Raising a lower bound with T1 and T2 operators, a few at a time: one C–C π bond and one C–C σ bond of triacetylene with its C4–C5 bond stretched to 1.75 Å

Triacetylene (C₆H₂, SMILES C#CC#CC#C, with its heavy atoms numbered from the left), with its C4–C5 bond stretched from 1.35 to 1.75 Å. Bond lengths in Å: C3–C4 1.22. We keep 4 electrons in 4 atom-centred combinations of RHF/6-31G orbitals, and freeze the other 34. They are 1 = sp(C4→C5), 2 = sp(C5→C4), 3 = p(C3), 4 = p(C4).

Let a_p and b_p remove an up and a down electron from orbital p, and E_pq = a_p†a_q + b_p†b_q. Then H = Σ h_pq E_pq + ½ Σ (pq|rs) (E_pq E_rs − δ_qr E_ps) is defined by these rounded integrals, with h_pq = h_qp and (pq|rs) = (qp|rs) = (rs|pq). Any others are set to zero. That can drop small repulsion integrals, apart from their mean field, which we add to h. With that and the rounding, this H is only a model of the active space. Energies are in millihartree.
h11 = −1866, h22 = −1541, h33 = −1209, h44 = −1591, h12 = −302, h34 = −174
(11|11) = 793, (11|22) = 459, (11|33) = 305, (11|44) = 606, (22|22) = 794, (22|33) = 200, (22|44) = 342, (33|33) = 630, (33|44) = 349, (44|44) = 617
(12|12) = 10, (13|13) = 3, (14|14) = 79, (24|24) = 2, (34|34) = 6
(11|12) = −10, (11|34) = −21, (22|12) = −10, (22|34) = −8, (33|12) = −6, (33|34) = −11, (44|12) = −14, (44|34) = −11
(13|14) = −10, (14|23) = 2

E₀ is the lowest energy of this finite-basis H for 4 electrons with total spin 0. ⟨H⟩ is linear in the moments γ_pq = ⟨E_pq⟩ and Γ(pq|rs) = ⟨E_pq E_rs⟩ − δ_qr γ_ps, the spin-free one- and two-electron reduced density matrices (RDMs). As H is real, we can take the state to be real, with γ_pq = γ_qp and Γ(pq|rs) = Γ(rs|pq) = Γ(qp|sr). Minimizing ⟨H⟩ over all values of the moments that meet a chosen set of necessary conditions is a semidefinite program, and gives a lower bound (the variational 2-RDM method, or bootstrap).

Our operators are the excitations E_pq, the triplet excitations M_pq = √6 b_p†a_q, the singlet pairs S_pq = b_q a_p + b_p a_q, the triplet pairs T_pq = √6 a_q a_p, the hole pairs S† and T†, and c_p = √2 a_p and c†. The square roots only clear fractions. Averaging a state over all directions of its spin leaves γ and Γ unchanged, so we always do so, for trial states too. Then γ and Γ determine the averages of our operators' products, through ⟨a_p†a_q⟩ = γ_pq/2, ⟨a_p†b_r†b_s a_q⟩ = [2Γ(pq|rs) + Γ(ps|rq)]/6 and ⟨a_p†a_r†a_s a_q⟩ = [Γ(pq|rs) − Γ(ps|rq)]/6, and the same with a and b exchanged.

The N-representability conditions that we impose are:
- Sum rules, two for the number of electrons and one for the total spin: Σ γ_pp = 4, Σ_r Γ(pq|rr) = 3γ_pq and Σ_r Γ(pr|rq) = 0.
- The square O†O has ⟨O†O⟩ ≥ 0 for every real combination O of the operators in a chosen basis, so that their moment matrix ⟨A†B⟩ is positive semidefinite. It has a block for each type of operator, and the constant 1 counts as type E. Complete blocks give the P (S, T), Q (S†, T†) and G (E, M) conditions.

For a cubic operator O, the three-body terms cancel in the anticommutator {O†, O} = O†O + OO†, which we take as its square. So ⟨{O†, O}⟩ ≥ 0 is one more condition on the same moments (Erdahl). Cubic operators in the basis get blocks of their own, with entries ⟨{A†, B}⟩. The blocks Ec and Ma hold the products E_pq c_r (spin 1/2) and M_pq a_r (spin 3/2), and if complete they give the T2 condition. Sc and Ta hold S_pq c_r (spin 1/2) and T_pq a_r (spin 3/2), and give T1. Not all are independent, as S_pq c_r + S_qr c_p + S_rp c_q = 0. As in the T2′ condition, block Ec can also take linear operators L′ and L″, through ⟨(O + L′)†(O + L′) + (O + L″)(O + L″)†⟩ ≥ 0.

This H is small enough to diagonalize, so we do that first. To make a trial state, we take the main kets of the exact lowest state, and optimize and round their amplitudes. This trial state, which we don't normalize, gives an upper bound. In its kets, pq creates the singlet pair a_p†b_q† + a_q†b_p†, and pp creates a_p†b_p†.
ψ = 200|12 34⟩ + 152|11 34⟩ + 148|22 34⟩ + 139|12 33⟩ + 139|12 44⟩ + 121|11 33⟩ + 117|22 44⟩ + 102|11 44⟩ + 97|22 33⟩ + 16|14 23⟩ − 7|33 44⟩ − 4|11 22⟩
Its energy is U ≈ −4797.668, and its correlation energy, counted from the determinant of its most occupied natural orbitals, is 46. The orbitals hold 1.01, 0.99, 1.00 and 1.00 electrons. By the gap we mean U minus the lower bound, and by a gain or loss a rise or fall of the lower bound. We also use E₀ to judge our progress and decide when to stop.

We start with every linear and quadratic operator in the basis. The bound is then −4799.777.

At each step we look for single operators or small groups that would rule out the current minimizer, and shortlist them, mainly by cheap estimates that use ψ. We try each candidate by solving again, and keep the one that raises the bound most per operator. Those that we show or work through are picked afterwards: the winner, and a sample that favours large gains and violations. Choices are made before rounding, and ties or very near ties are broken arbitrarily. Gains, losses and computed bounds follow from the rounded gaps, so a very small gain or loss shows as zero. Moments, matrix entries, weights and other diagnostics are each rounded from unrounded values, so they can disagree in the last digits, or show as zero when small. Numbers are computed in floating point unless they are called proved. Proved bounds are rounded outwards, and the windows between them come from the printed numbers, as do percentages. By the minimizer we mean the optimal moments, taken near their analytic centre if they aren't unique.

In tables, O combines the new operators, and perhaps some already in the basis, so that its square has a negative average at the minimizer.

Step 1. The gap is 2.109. We try 22 candidates, and show 8.
The off-diagonal moments that lower the minimizer's energy most, relative to ψ, are Γ(14|41) = −0.552 (−0.543 in ψ; coefficient 79 in ⟨H⟩, counting every term with this moment) and Γ(13|14) = 0.030 (0.003 in ψ; coefficient −20 in ⟨H⟩).
add | O | ⟨{O†, O}⟩ | in ψ | gain
E13c4, E14c3, E23c3 | E14c3 − 0.5 E13c4 + 0.5 E23c3 | −0.025 | 0.0017 | 1.254
E32c2, E41c2, E42c1 | E41c2 − 0.5 E42c1 + 0.4 E32c2 | −0.022 | 0.0040 | 1.191
M11a2, M32a3, M41a3 | M11a2 − 0.3 M32a3 − 0.3 M41a3 | −0.012 | 0.0027 | 1.255
M11a2, M41a3, M42a4 | M11a2 − 0.6 M41a3 + 0.5 M42a4 | −0.033 | 0.0031 | 1.255
M11a3, M12a4, M43a4 | M43a4 + 0.4 M11a3 − 0.4 M12a4 | −0.024 | 0.0040 | 1.194
S11c3, S14c2, S24c1 | S14c2 − 0.5 S24c1 + 0.3 S11c3 | −0.020 | 0.0061 | 1.194
S12c3, S13c2 | S13c2 + 0.55 S12c3 | −0.0055 | 0.0024 | 0.444
S13c4, S14c3, S44c2 | S14c3 − 0.4 S13c4 + 0.36 S44c2 | −0.025 | 0.0013 | 1.255
We keep M11a2, M32a3 and M41a3.

Step 2. The gap is 0.854. We try 23 candidates, and show 7.
(a) The minimizer has Γ(13|24) = 0.033 (0.013 in ψ; coefficient 0 in ⟨H⟩) and Γ(11|33) = 1.042 (1.035 in ψ). For A = M13a4, B = M41a3 and C = M32a3,
⟨{A†, A}⟩ = 3γ11 − 2Γ(11|33) − 2Γ(11|44) − Γ(13|31) − Γ(14|41) + Γ(33|44) − Γ(34|43) = 0.0000
⟨{A†, B}⟩ = 3Γ(14|14) = −0.056, ⟨{B†, B}⟩ = 3γ44 + Γ(11|33) − 2Γ(11|44) − Γ(13|31) − Γ(14|41) − 2Γ(33|44) − Γ(34|43) = 1.13
⟨{A†, C}⟩ = 2Γ(13|24) + Γ(14|23) = 0.095, ⟨{B†, C}⟩ = −2Γ(12|34) − Γ(14|32) = −1.493, ⟨{C†, C}⟩ = 3γ33 − Γ(22|33) − 2Γ(23|32) − 3Γ(33|33) = 2.05
So O = A − 0.25B − 0.2C has ⟨{O†, O}⟩ = −0.0067, against 0.0016 in ψ.
Adding M13a4 gains 0.383.
(b) The minimizer has Γ(22|44) = 1.016 (1.011 in ψ) and Γ(23|32) = −0.524 (−0.531 in ψ; coefficient 0 in ⟨H⟩). For A = M23a4, B = M11a2, C = M41a3 and D = M32a3,
⟨{A†, A}⟩ = 3γ22 − 2Γ(22|33) − 2Γ(22|44) − Γ(23|32) − Γ(24|42) + Γ(33|44) − Γ(34|43) = −0.00001
⟨{A†, B}⟩ = 0, ⟨{B†, B}⟩ = 3γ11 − 3Γ(11|11) − Γ(11|22) − 2Γ(12|21) = 0.00734
⟨{A†, C}⟩ = 3Γ(14|24) = −0.0062, ⟨{B†, C}⟩ = −Γ(12|34) − 2Γ(14|32) = −0.0590, ⟨{C†, C}⟩ = 3γ44 + Γ(11|33) − 2Γ(11|44) − Γ(13|31) − Γ(14|41) − 2Γ(33|44) − Γ(34|43) = 1.1266
⟨{A†, D}⟩ = 3Γ(23|24) = 0.0051, ⟨{B†, D}⟩ = Γ(11|33) + 2Γ(13|31) = 0.0956, ⟨{C†, D}⟩ = −2Γ(12|34) − Γ(14|32) = −1.4926, ⟨{D†, D}⟩ = 3γ33 − Γ(22|33) − 2Γ(23|32) − 3Γ(33|33) = 2.049
So O = A − 0.8B + 0.26C + 0.22D has ⟨{O†, O}⟩ = −0.00082, against 0.00094 in ψ.
Adding M23a4 gains 0.021.
Gains from other candidates: M31a4 → 0.201; S11c2 and S13c4 → 0.349; S11c2 and S44c2 → 0.257; S22c1 and S24c3 → 0.301; S22c1, S33c1 and S34c2 → 0.364.
We keep M13a4, which takes two electrons from p(C3) and p(C4) and puts one into sp(C4→C5).

The dual solution is a certificate: it writes ⟨H⟩ as the bound plus nonnegative terms, such as weighted squares. A term's slack is its value in ψ, so the slacks add up to the gap and show where the bound, or ψ, falls short. In a tight certificate, an operator's square can therefore have a large weight only if the operator nearly annihilates ψ. A certificate's split into squares isn't unique, so squares that we quote in different places can come from different splits.

Step 3. The gap is 0.471. We try 22 candidates, and show 10.
Slack in each block or other part of the certificate, leaving out any that rounds to zero: E 0.265, M 0.076, S 0.059, S† 0.045, Ma 0.026.
Terms with most slack, taking at most one from each block: the square of E22 + 0.45 E44 + 0.37 E11 − 1.82 + … with weight 451 has 0.13; the square of M21 + 0.99 M43 + 0.85 M34 − 0.82 M44 + … with weight 7.3 has 0.06; the square of S44 + 0.97 S11 − 0.69 S12 − 0.5 S34 + … with weight 12 has 0.037.
The minimizer has Γ(11|33) = 1.044 (1.035 in ψ) and Γ(14|14) = −0.0101 (−0.0072 in ψ; coefficient 79 in ⟨H⟩). For A = M13a4, B = M31a4 and C = M41a3,
⟨{A†, A}⟩ = 3γ11 − 2Γ(11|33) − 2Γ(11|44) − Γ(13|31) − Γ(14|41) + Γ(33|44) − Γ(34|43) = 0.0012
⟨{A†, B}⟩ = −3Γ(13|13) = 0.0220, ⟨{B†, B}⟩ = 3γ33 − 2Γ(11|33) + Γ(11|44) − Γ(13|31) − Γ(14|41) − 2Γ(33|44) − Γ(34|43) = 0.952
⟨{A†, C}⟩ = 3Γ(14|14) = −0.0304, ⟨{B†, C}⟩ = −3Γ(34|34) = −1.0286, ⟨{C†, C}⟩ = 3γ44 + Γ(11|33) − 2Γ(11|44) − Γ(13|31) − Γ(14|41) − 2Γ(33|44) − Γ(34|43) = 1.121
So O = A + 0.46B + 0.45C has ⟨{O†, O}⟩ = −0.0033, against 0.00034 in ψ.
Adding M31a4 gains 0.084.
Other candidates:
add | O | ⟨{O†, O}⟩ | in ψ | gain
M21a2, M23a4, M31a4 | M23a4 − 0.7 M13a4 − 0.3 M21a2 − 0.01 M31a4 | −0.0045 | 0.00083 | 0.225
M23a4 | M23a4 − 0.8 M13a4 | −0.0039 | 0.0018 | 0.078
M23a4, M32a4, M42a3 | M23a4 − 0.6 M13a4 − 0.4 M32a4 − 0.4 M42a3 | −0.0062 | 0.00062 | 0.154
M31a2, M41a2 | M31a2 + 0.8 M41a2 | −0.0043 | 0.0018 | 0.051
M31a3 | M13a4 − 0.07 M32a3 − 0.07 M41a3 − 0.01 M31a3 | −0.00034 | 0.00012 | 0.033
S11c2, S22c1 | S22c1 + 0.8 S11c2 | −0.0051 | 0.0023 | 0.047
S13c2, S33c4 | S33c4 − 0.05 S13c2 | −0.0015 | 0.00063 | 0.053
S22c1, S24c3 | S22c1 − 0.04 S24c3 | −0.0012 | 0.00056 | 0.037
S33c4, S44c3 | S33c4 − 0.8 S44c3 | −0.0057 | 0.0023 | 0.051
We keep M31a4, which takes two electrons from sp(C4→C5) and p(C4) and puts one into p(C3). To see why M31a4 and M41a3 go together, note that M31a4|12 44⟩ = −M41a3|12 33⟩. These kets have amplitudes 139 and 139 in ψ, so they cancel in M31a4 + M41a3. Its square averages to 0.013 in ψ, against 1.0 for M31a4 alone. The new certificate has M31a4 in the square of M11a2 − 0.86 M13a4 − 0.71 M41a3 − 0.42 M31a4 + …, with weight 28.

Step 4. The gap is 0.387. We try 22 candidates, and show 9.
(a) The minimizer has Γ(11|33) = 1.042 (1.035 in ψ). For A = M13a4, B = M23a4 and C = M11a2,
⟨{A†, A}⟩ = 3γ11 − 2Γ(11|33) − 2Γ(11|44) − Γ(13|31) − Γ(14|41) + Γ(33|44) − Γ(34|43) = 0.0017
⟨{A†, B}⟩ = 3γ12 − 2Γ(12|33) − 2Γ(12|44) − Γ(13|32) − Γ(14|42) = 0.0017, ⟨{B†, B}⟩ = 3γ22 − 2Γ(22|33) − 2Γ(22|44) − Γ(23|32) − Γ(24|42) + Γ(33|44) − Γ(34|43) = 0.0002
⟨{A†, C}⟩ = Γ(13|24) − Γ(14|23) = 0.0036, ⟨{B†, C}⟩ = 0, ⟨{C†, C}⟩ = 3γ11 − 3Γ(11|11) − Γ(11|22) − 2Γ(12|21) = 0.008
So O = A − B − 0.4C has ⟨{O†, O}⟩ = −0.0031, against 0.0012 in ψ.
Adding M23a4 gains 0.068.
(b) For A = S33c4 and B = S12c3,
⟨{A†, A}⟩ = 8 − 8γ33 − 4γ44 + 4Γ(33|33) + 4Γ(33|44) = −0.0003
⟨{A†, B}⟩ = −2Γ(13|24) − 2Γ(14|23) = −0.065, ⟨{B†, B}⟩ = 4 − 2γ11 − 2γ22 − 2γ33 + 2Γ(11|22) + Γ(11|33) + 2Γ(12|21) + Γ(22|33) = 2.48
So O = A + 0.03B has ⟨{O†, O}⟩ = −0.0020, against 0.00087 in ψ.
Adding S12c3 and S33c4 gains 0.080, and separately they gain 0.000 and 0.004.
(c) The minimizer has Γ(23|32) = −0.5275 (−0.5307 in ψ; coefficient 0 in ⟨H⟩) and Γ(13|24) = 0.018 (0.013 in ψ; coefficient 0 in ⟨H⟩). For A = M23a4, B = M32a4 and C = M41a4,
⟨{A†, A}⟩ = 3γ22 − 2Γ(22|33) − 2Γ(22|44) − Γ(23|32) − Γ(24|42) + Γ(33|44) − Γ(34|43) = 0.0002
⟨{A†, B}⟩ = −3Γ(23|23) = 0.0283, ⟨{B†, B}⟩ = 3γ33 − 2Γ(22|33) + Γ(22|44) − Γ(23|32) − Γ(24|42) − 2Γ(33|44) − Γ(34|43) = 1.12
⟨{A†, C}⟩ = −2Γ(13|24) − Γ(14|23) = −0.050, ⟨{B†, C}⟩ = −2Γ(12|34) − Γ(14|32) = −1.483, ⟨{C†, C}⟩ = 3γ44 − Γ(11|44) − 2Γ(14|41) − 3Γ(44|44) = 2.06
So O = A + 0.15B + 0.13C has ⟨{O†, O}⟩ = −0.0021, against 0.00034 in ψ.
Adding M23a4, M32a4 and M41a4 gains 0.175, and separately they gain 0.068, 0.026 and 0.019.
Gains from other candidates: M23a4, M31a3 and M32a4 → 0.174; M31a2 → 0.004; M42a3 → 0.019; S13c2 and S33c4 → 0.085; S23c1 and S33c4 → 0.074; S33c4 → 0.004.
We keep M23a4, which takes two electrons from p(C3) and p(C4) and puts one into sp(C5→C4).

Step 5. The gap is 0.319. We try 22 candidates.
Off the diagonal, the energy is lowered most by Γ(14|14) = −0.0104 (−0.0072 in ψ; coefficient 79 in ⟨H⟩), Γ(13|14) = 0.006 (0.003 in ψ; coefficient −20 in ⟨H⟩) and Γ(11|34) = 0.9609 (0.9597 in ψ; coefficient −42 in ⟨H⟩).
As a check, we then solve for each operator not yet in block Ma, with these gains: M11a3 → 0.000; M11a4 → 0.000; M12a3 → 0.000; M12a4 → 0.000; M21a2 → 0.073; M21a3 → 0.000; M21a4 → 0.000; M22a3 → 0.000; M22a4 → 0.000; M31a2 → 0.001; M31a3 → 0.039; M32a4 → 0.030; M33a4 → 0.000; M41a2 → 0.000; M41a4 → 0.041; M42a3 → 0.017; M42a4 → 0.000; M43a4 → 0.000.
And for each not yet in block Sc: S11c2 → 0.000; S11c3 → 0.000; S11c4 → 0.000; S12c3 → 0.000; S12c4 → 0.000; S13c2 → 0.000; S13c4 → 0.000; S14c2 → 0.000; S14c3 → 0.000; S22c1 → 0.000; S22c3 → 0.000; S22c4 → 0.000; S23c1 → 0.000; S23c4 → 0.000; S24c1 → 0.000; S24c3 → 0.000; S33c1 → 0.000; S33c2 → 0.000; S33c4 → 0.001; S34c1 → 0.000; S34c2 → 0.000; S44c1 → 0.000; S44c2 → 0.000; S44c3 → 0.000.
The best of these is also the best of our candidates. We keep M21a2, which takes two electrons from sp(C4→C5) and sp(C5→C4) and puts one into sp(C5→C4). The new certificate has M21a2 in the square of M23a4 − 0.56 M13a4 + 0.44 M11a2 − 0.4 M21a2 + …, with weight 88, and its cross terms with M21a2 supply −93 of the coefficient −604 of γ12 in ⟨H⟩.

Step 6. The gap is 0.246. We try 22 candidates, and show 11.
(a) The minimizer has Γ(11|33) = 1.040 (1.035 in ψ) and Γ(14|41) = −0.5400 (−0.5428 in ψ; coefficient 79 in ⟨H⟩). For A = M13a4, B = M11a2, C = M21a2 and D = M41a4,
⟨{A†, A}⟩ = 3γ11 − 2Γ(11|33) − 2Γ(11|44) − Γ(13|31) − Γ(14|41) + Γ(33|44) − Γ(34|43) = 0.00126
⟨{A†, B}⟩ = Γ(13|24) − Γ(14|23) = 0.00317, ⟨{B†, B}⟩ = 3γ11 − 3Γ(11|11) − Γ(11|22) − 2Γ(12|21) = 0.00806
⟨{A†, C}⟩ = 0, ⟨{B†, C}⟩ = 3γ12 − 3Γ(11|12) − 3Γ(12|22) = −0.00006, ⟨{C†, C}⟩ = 3γ22 − Γ(11|22) − 2Γ(12|21) − 3Γ(22|22) = 0.0079
⟨{A†, D}⟩ = −3Γ(13|14) = −0.0115, ⟨{B†, D}⟩ = −Γ(12|44) − 2Γ(14|42) = −0.0009, ⟨{C†, D}⟩ = −Γ(22|44) − 2Γ(24|42) = −0.103, ⟨{D†, D}⟩ = 3γ44 − Γ(11|44) − 2Γ(14|41) − 3Γ(44|44) = 2.06
So O = A − 0.4B + 0.2C + 0.015D has ⟨{O†, O}⟩ = −0.00015, against 0.000048 in ψ.
Adding M41a4 gains 0.015.
(b) For A = S33c4, B = S23c1 and C = S22c4,
⟨{A†, A}⟩ = 8 − 8γ33 − 4γ44 + 4Γ(33|33) + 4Γ(33|44) = 0.0001
⟨{A†, B}⟩ = 2Γ(14|23) = 0.0252, ⟨{B†, B}⟩ = 4 − 2γ11 − 2γ22 − 2γ33 + Γ(11|22) + Γ(11|33) + 2Γ(22|33) + 2Γ(23|32) = 0.527
⟨{A†, C}⟩ = 4Γ(23|23) = −0.034, ⟨{B†, C}⟩ = 2Γ(14|32) = −0.902, ⟨{C†, C}⟩ = 8 − 8γ22 − 4γ44 + 4Γ(22|22) + 4Γ(22|44) = 1.62
So O = A − 0.2B − 0.1C has ⟨{O†, O}⟩ = −0.0020, against 0.00015 in ψ.
Adding S22c4, S23c1 and S33c4 gains 0.056, though none of them helps alone.
Gains from other candidates: M11a4, M21a3 and M31a2 → 0.054; M21a3, M22a4 and M31a2 → 0.055; M31a3 → 0.015; M32a4 → 0.018; M42a3 → 0.010; S11c4 and S33c4 → 0.008; S12c3, S22c4 and S33c4 → 0.054; S13c2 and S33c4 → 0.030; S22c4 and S33c4 → 0.009.
We keep S22c4, S23c1 and S33c4. The new certificate has S22c4 in the square of S33c4 − 0.19 S23c1 − 0.09 S22c4, with weight 47, and its cross terms with S22c4 supply 3.1 of the coefficient 4 of Γ(14|32) in ⟨H⟩.

Step 7. The gap is 0.190. We try 22 candidates, and show 10.
Slack by part: E 0.085, M 0.017, S 0.050, S† 0.019, Ma 0.015, Sc 0.004.
Terms with most slack: the square of E11 − 0.57 E12 + 0.53 E21 − 0.9 + … with weight 229 has 0.061; the square of S14 − 0.85 S24 + 0.82 S23 − 0.77 S13 with weight 20 has 0.041.
(a) The minimizer has Γ(13|42) = −0.4632 (−0.4656 in ψ; coefficient 0 in ⟨H⟩). For A = M21a2, B = M23a4, C = M42a3 and D = M31a3,
⟨{A†, A}⟩ = 3γ22 − Γ(11|22) − 2Γ(12|21) − 3Γ(22|22) = 0.00784
⟨{A†, B}⟩ = Γ(13|24) − Γ(14|23) = 0.00281, ⟨{B†, B}⟩ = 3γ22 − 2Γ(22|33) − 2Γ(22|44) − Γ(23|32) − Γ(24|42) + Γ(33|44) − Γ(34|43) = 0.0012
⟨{A†, C}⟩ = Γ(12|43) + 2Γ(13|42) = −0.0518, ⟨{B†, C}⟩ = 3Γ(24|24) = −0.0173, ⟨{C†, C}⟩ = 3γ44 + Γ(22|33) − 2Γ(22|44) − Γ(23|32) − Γ(24|42) − 2Γ(33|44) − Γ(34|43) = 0.9607
⟨{A†, D}⟩ = −Γ(22|33) − 2Γ(23|32) = 0.0964, ⟨{B†, D}⟩ = Γ(13|24) + 2Γ(14|23) = 0.0347, ⟨{C†, D}⟩ = −2Γ(12|43) − Γ(13|42) = −1.2860, ⟨{D†, D}⟩ = 3γ33 − Γ(11|33) − 2Γ(13|31) − 3Γ(33|33) = 1.859
So O = A + 0.8B − 0.28C − 0.26D has ⟨{O†, O}⟩ = −0.0010, against 0.00002 in ψ.
Adding M31a3 and M42a3 gains 0.062, and separately they gain 0.016 and 0.013.
(b) The minimizer has Γ(23|23) = −0.0076 (−0.0072 in ψ; coefficient 0 in ⟨H⟩). For A = M23a4, B = M32a4 and C = M42a3,
⟨{A†, A}⟩ = 3γ22 − 2Γ(22|33) − 2Γ(22|44) − Γ(23|32) − Γ(24|42) + Γ(33|44) − Γ(34|43) = 0.0012
⟨{A†, B}⟩ = −3Γ(23|23) = 0.0229, ⟨{B†, B}⟩ = 3γ33 − 2Γ(22|33) + Γ(22|44) − Γ(23|32) − Γ(24|42) − 2Γ(33|44) − Γ(34|43) = 1.1117
⟨{A†, C}⟩ = 3Γ(24|24) = −0.0173, ⟨{B†, C}⟩ = −3Γ(34|34) = −1.0288, ⟨{C†, C}⟩ = 3γ44 + Γ(22|33) − 2Γ(22|44) − Γ(23|32) − Γ(24|42) − 2Γ(33|44) − Γ(34|43) = 0.9607
So O = A − 0.4B − 0.4C has ⟨{O†, O}⟩ = −0.00091, against 0.00023 in ψ.
Adding M32a4 and M42a3 gains 0.061, and separately they gain 0.018 and 0.013.
Gains from other candidates: M31a3 → 0.016; M31a3 and M32a4 → 0.051; M32a4 → 0.018; S11c3 → 0.006; S11c3 and S11c4 → 0.055; S11c4 and S22c3 → 0.059; S12c4 → 0.004; S14c2 → 0.004.
We keep M31a3 and M42a3. The new certificate has M31a3 in the square of M11a2 + 0.61 M23a4 + 0.47 M21a2 − 0.21 M41a3 − 0.14 M31a3 + 0.03 M31a4 + …, with weight 60, and its cross terms with M31a3 supply −7.3 of the coefficient −42 of Γ(11|34) in ⟨H⟩.

Step 8. The gap is 0.128. We try 22 candidates, and show 9.
(a) For A = M43a4, B = M11a3 and C = M12a4,
⟨{A†, A}⟩ = 3γ44 − Γ(33|44) − 2Γ(34|43) − 3Γ(44|44) = 0.00809
⟨{A†, B}⟩ = Γ(11|44) + 2Γ(14|41) = −0.09679, ⟨{B†, B}⟩ = 3γ11 − 3Γ(11|11) − Γ(11|33) − 2Γ(13|31) = 1.7596
⟨{A†, C}⟩ = −Γ(12|34) − 2Γ(14|32) = −0.06268, ⟨{B†, C}⟩ = Γ(12|34) − Γ(14|32) = 1.4120, ⟨{C†, C}⟩ = 3γ11 − 2Γ(11|22) − 2Γ(11|44) − Γ(12|21) − Γ(14|41) + Γ(22|44) − Γ(24|42) = 1.2093
So O = A + 0.21B − 0.196C has ⟨{O†, O}⟩ = −0.00017, against 0.000027 in ψ.
Adding M11a3, M12a4 and M43a4 gains 0.006, though none of them helps alone.
(b) The minimizer has Γ(12|43) = 0.875 (0.879 in ψ; coefficient 0 in ⟨H⟩). For A = S22c4, B = S11c4, C = S23c1 and D = S11c3,
⟨{A†, A}⟩ = 8 − 8γ22 − 4γ44 + 4Γ(22|22) + 4Γ(22|44) = 1.61221
⟨{A†, B}⟩ = 4Γ(12|12) = 1.50345, ⟨{B†, B}⟩ = 8 − 8γ11 − 4γ44 + 4Γ(11|11) + 4Γ(11|44) = 1.41388
⟨{A†, C}⟩ = 2Γ(14|32) = −0.89955, ⟨{B†, C}⟩ = −2Γ(12|43) − 2Γ(13|42) = −0.82287, ⟨{C†, C}⟩ = 4 − 2γ11 − 2γ22 − 2γ33 + Γ(11|22) + Γ(11|33) + 2Γ(22|33) + 2Γ(23|32) = 0.5249
⟨{A†, D}⟩ = 0, ⟨{B†, D}⟩ = −4γ34 + 4Γ(11|34) = 0.049, ⟨{C†, D}⟩ = 2γ12 − 2Γ(11|12) − 2Γ(12|33) − 2Γ(13|32) = −0.012, ⟨{D†, D}⟩ = 8 − 8γ11 − 4γ33 + 4Γ(11|11) + 4Γ(11|33) = 1.61
So O = A − 0.76B + 0.52C + 0.03D has ⟨{O†, O}⟩ = −0.00074, against 0.000019 in ψ.
Adding S11c3 and S11c4 gains 0.025, and separately they gain 0.002 and 0.000.
Gains from other candidates: M32a4 → 0.003; S11c3 → 0.002; S11c3, S11c4 and S14c2 → 0.031; S11c3, S11c4 and S44c3 → 0.030; S11c4 and S24c1 → 0.012; S22c1, S33c1 and S44c1 → 0.000; S22c3 → 0.002.
We keep S11c3 and S11c4. The new certificate has S11c3 in the square of S22c4 − 0.77 S11c4 + 0.51 S23c1 + 0.03 S11c3 + …, with weight 46, and its cross terms with S11c3 supply −7.7 of the coefficient −42 of Γ(11|34) in ⟨H⟩.

With 14 operators added, the bound is −4797.771 and the gap is 0.103. We stop here, because little is left to gain in this way.

Gains from completing one block: Ec → 0.082; Ma → 0.019; Sc → 0.019; Ta → 0.000.
Completing every cubic block would leave a gap of 0.021.

To see which of the first 7 choices still matter, we take each out of the final basis in turn:
operators | gain when added | loss if removed now
M11a2, M32a3, M41a3 | 1.255 | 0.124
M13a4 | 0.383 | 0.007
M31a4 | 0.084 | 0.057
M23a4 | 0.068 | 0.013
M21a2 | 0.073 | 0.005
S22c4, S23c1, S33c4 | 0.056 | 0.098
M31a3, M42a3 | 0.062 | 0.032

A cheaper search takes the candidate with the highest score per operator at each step, without trying the others. Let −v be the lowest eigenvalue that the candidate's block would have at the minimizer, and s the average in ψ of that eigenvector's square. To offset the factors √6, we divide the violations in blocks Ma and Ta by 1.5 before comparing them. From the same start, each score picks up to 14 operators, and stops sooner if it finds no candidate that fits. These are its picks, and the gap after each:
By the violation v: S13c4, S14c3 and S44c2 → 0.854; S11c2 → 0.471; S22c1 → 0.393; S33c2 → 0.319; S24c3 → 0.276; S33c1 and S44c1 → 0.174; S11c4, S12c3, S22c4 and S33c4 → 0.126; S22c3 → 0.103.
By the relative violation v/(v + s): M11a4 and M33a4 → 1.665; M12a3 → 1.492; M21a3 → 1.120; M31a2 → 0.425; M12a4 → 0.336; M41a2 → 0.293; M21a4 → 0.239; M43a4 → 0.212; M22a3 → 0.150; M32a4, M41a4 and M42a3 → 0.118; M23a4 → 0.110.
By their product v²/(v + s): S13c4, S14c3 and S44c2 → 0.854; S11c2 → 0.471; S33c2 → 0.387; S22c1 → 0.319; S33c1, S34c2 and S44c1 → 0.173; S11c4, S12c3, S22c4 and S33c4 → 0.126; S22c3 → 0.103.
The search above left 0.103 after 14 operators.

The sum-of-squares certificate for the conditions that we chose, rounded to rational numbers and verified in exact arithmetic, proves E₀ ≥ −4797.771. These are some of its main squares:
weight | operator | slack
135 | S12† + 0.65 S11† + 0.64 S22† + 0.08 S34† + … | 0.008
115 | E11 + 0.84 E44 − 0.43 E12 − 1.67 + … | 0.029
60 | S34† + 0.71 S33† + 0.67 S44† + 0.04 S22† + … | 0.004
143 | M11a2 + 0.27 M23a4 + 0.24 M31a4 + 0.16 M21a2 + … | 0.002
48 | S22c4 − 0.75 S11c4 + 0.53 S23c1 − 0.09 S33c4 + … | 0.001
40 | M41a3 + 0.79 M31a4 + 0.2 M32a3 + 0.19 M13a4 + … | 0.002
The operator E11 − E12 takes an electron from the antibonding combination of sp(C4→C5) and sp(C5→C4), φ1 − φ2 (where φ_p is orbital p), which holds only 0.03 electrons. So its square averages to only 0.090 in ψ, against 1.4 for E11 alone.
The operator S34† + S33† puts an electron into the bonding combination of p(C4) and p(C3), φ4 + φ3, which already holds 1.95 electrons. So its square averages to only 0.10 in ψ, against 1.3 for S34† alone.
Note that S11c4|11 34⟩ = S22c4|22 34⟩. These kets have amplitudes 152 and 148 in ψ, so they cancel in S11c4 − S22c4. Its square averages to 0.018 in ψ, against 1.4 for S11c4 alone.

With the trial state, we have proved −4797.771 ≤ E₀ ≤ −4797.667, a window of 0.104, or 0.23% of ψ's correlation energy. Our earlier diagonalization gave E₀ ≈ −4797.674, so the lower bound is off by 0.097 and the upper by 0.007.